Critical couplings of the well e^(−r) + 2e^(−2r), from Birman–Schwinger traces

In the continuum in three dimensions, H = −∇² − g v(r) (ħ = 1, mass ½), with v(r) = e^(−r) + 2e^(−2r). Bound states with ℓ = 0 appear at couplings g₁ < g₂ < …. Bound the first two from the sums Tₙ = Σⱼ gⱼ⁻ⁿ, then repeat for v multiplied by e^(−r) and for v multiplied by r.

Bounds are rounded outwards (lower ones down, upper ones up). Percentages come from the printed numbers.

At zero energy the reduced radial function obeys f″ = −g v f. Starting from f(∞) = 1, it is regular when the Jost function D(g) = f(0) vanishes. In f = Σ(−g)ⁿfₙ, with f₀ = 1, each fₙ₊₁ is v fₙ integrated twice from infinity. With D = Σ(−g)ⁿdₙ:

v f₀ = e^(−r) + 2e^(−2r)
f₁ = e^(−r) + e^(−2r)/2
d₁ = 1 + 1/2 = 3/2 = 1.5
v f₁ = e^(−2r) + 5e^(−3r)/2 + e^(−4r)
f₂ = e^(−2r)/4 + 5e^(−3r)/18 + e^(−4r)/16
d₂ = 1/4 + 5/18 + 1/16 = 85/144 ≈ 0.5902778
v f₂ = e^(−3r)/4 + 7e^(−4r)/9 + 89e^(−5r)/144 + e^(−6r)/8
f₃ = e^(−3r)/36 + 7e^(−4r)/144 + 89e^(−5r)/3600 + e^(−6r)/288
d₃ = 1/36 + 7/144 + 89/3600 + 1/288 = 251/2400 ≈ 0.1045833
v f₃ = e^(−4r)/36 + 5e^(−5r)/48 + 439e^(−6r)/3600 + 127e^(−7r)/2400 + e^(−8r)/144
f₄ = e^(−4r)/576 + e^(−5r)/240 + 439e^(−6r)/129600 + 127e^(−7r)/117600 + e^(−8r)/9216
d₄ = 1/576 + 1/240 + 439/129600 + 127/117600 + 1/9216 = 1064689/101606400 ≈ 0.01047856
d₅ ≈ 0.0006737365, d₆ ≈ 0.00003012921

Decimals are shown rounded, and later steps use unrounded values. D is the determinant Π(1 − g/gⱼ) of a positive kernel, so T₁ = d₁, T₂ = d₁T₁ − 2d₂, and so on by Newton's identities:

T₂ = 9/4 − 85/72 = 77/72 ≈ 1.069444
T₃ = 77/48 − 85/96 + 251/800 = 413/400 = 1.0325
T₄ = 1239/800 − 6545/10368 + 251/1600 − 1064689/25401600 = 5245133/5080320 ≈ 1.032441
T₅ ≈ 1.038697, T₆ ≈ 1.046225

Positivity means Tₙ^(−1/n) < g₁ < Tₙ₋₁/Tₙ. By Bonferroni's inequalities, the first zero of D cut off at order n is a lower bound for odd n and an upper one for even n. A validated node count gives 0.99250960 < g₁ < 0.99250961, and brackets give each printed bound's relative error, from the middle of that interval.

n | Tₙ^(−1/n) | Tₙ₋₁/Tₙ | zero at order n
1 | 0.666 (33%) | none | 0.666 (33%)
2 | 0.966 (2.7%) | 1.403 (41%) | none
3 | 0.9893 (0.32%) | 1.036 (4.4%) | 0.977 (1.6%)
4 | 0.99205 (0.046%) | 1.0001 (0.76%) | 0.9936 (0.11%)
5 | 0.992435 (0.0075%) | 0.9940 (0.15%) | 0.992463 (0.0047%)
6 | 0.992496 (0.0014%) | 0.99281 (0.030%) | 0.9925112 (0.00016%)

Four traces also define a 2×2 Ritz problem, (T₁ − gT₂)(T₃ − gT₄) = (T₂ − gT₃)², or g² − 11.67099g + 10.63581 = 0. Its roots G₁ ≈ 0.99636 and G₂ ≈ 10.675 give g₁ ≤ 0.9964, 2.0 times closer than T₃/T₄, and g₂ ≤ 10.68. Taking G₂⁻⁴ ≈ 0.0000770 out of T₄ raises that trace's bound from 0.992050 to g₁ ≥ 0.992068, which removes 3.9% of its error. Taking G₁⁻² ≈ 1.0073 out of T₂ gives g₂ ≥ 4.01, which is 17% below the node count's g₂ ≈ 4.8210.

For v multiplied by e^(−r):
v f₀ = e^(−2r) + 2e^(−3r)
f₁ = e^(−2r)/4 + 2e^(−3r)/9
d₁ = 1/4 + 2/9 = 17/36 ≈ 0.4722222
v f₁ = e^(−4r)/4 + 13e^(−5r)/18 + 4e^(−6r)/9
f₂ = e^(−4r)/64 + 13e^(−5r)/450 + e^(−6r)/81
d₂ = 1/64 + 13/450 + 1/81 = 7369/129600 ≈ 0.05685957
v f₂ = e^(−6r)/64 + 433e^(−7r)/7200 + 142e^(−8r)/2025 + 2e^(−9r)/81
f₃ = e^(−6r)/2304 + 433e^(−7r)/352800 + 71e^(−8r)/64800 + 2e^(−9r)/6561
d₃ = 1/2304 + 433/352800 + 71/64800 + 2/6561 ≈ 0.003061863
d₄ ≈ 0.00009301728
T₂ = 289/1296 − 7369/64800 = 7081/64800 ≈ 0.1092747
T₃ = 120377/2332800 − 125273/4665600 + 6299873/685843200 = 1163779/34292160 ≈ 0.03393717
T₄ ≈ 0.01602589 − 0.006213312 + 0.001445880 − 0.0003720691 ≈ 0.01088639
Then g² − 37.81727g + 107.8537 = 0, so 3.0958 ≤ g₁ ≤ 3.108 and, from T₂, 13.2 ≤ g₂ ≤ 34.8.

For v multiplied by r:
v f₀ = r e^(−r) + 2r e^(−2r)
f₁ = (2 + r)e^(−r) + (1/2 + r/2)e^(−2r)
d₁ = 2 + 1/2 = 5/2 = 2.5
v f₁ = (2r + r²)e^(−2r) + (9r/2 + 5r²/2)e^(−3r) + (r + r²)e^(−4r)
f₂ = (7/8 + r + r²/4)e^(−2r) + (14/27 + 47r/54 + 5r²/18)e^(−3r) + (7/128 + r/8 + r²/16)e^(−4r)
d₂ = 7/8 + 14/27 + 7/128 = 5005/3456 ≈ 1.448206
v f₂ = (7r/8 + r² + r³/4)e^(−3r) + (245r/108 + 155r²/54 + 7r³/9)e^(−4r) + (3773r/3456 + 403r²/216 + 89r³/144)e^(−5r) + (7r/64 + r²/4 + r³/8)e^(−6r)
f₃ = (53/324 + 65r/216 + r²/6 + r³/36)e^(−3r) + (1081/6912 + 433r/1152 + 109r²/432 + 7r³/144)e^(−4r) + (216677/5400000 + 261733r/2160000 + 352r²/3375 + 89r³/3600)e^(−5r) + (53/20736 + 65r/6912 + r²/96 + r³/288)e^(−6r)
d₃ = 53/324 + 1081/6912 + 216677/5400000 + 53/20736 = 5875031/16200000 ≈ 0.3626562
d₄ ≈ 0.05035229
T₂ = 25/4 − 5005/1728 = 5795/1728 ≈ 3.353588
T₃ = 28975/3456 − 25025/6912 + 5875031/5400000 ≈ 5.851424
T₄ ≈ 14.62856 − 4.85669 + 0.90664 − 0.20141 ≈ 10.47710
Then g² − 7.326040g + 3.771479 = 0, so 0.55583 ≤ g₁ ≤ 0.5572 and, from T₂, 2.74 ≤ g₂ ≤ 6.77.

In these two cases node counts give g₁ ≈ 3.0970 and 0.55595, and g₂ ≈ 15.842 and 3.2268, so g₂/g₁ goes from 4.86 to 5.12 and 5.80. Bargmann's 1/T₁ now falls short of g₁ by 32% and 28%, and T₂^(−1/2) by 2.3% and 1.8%.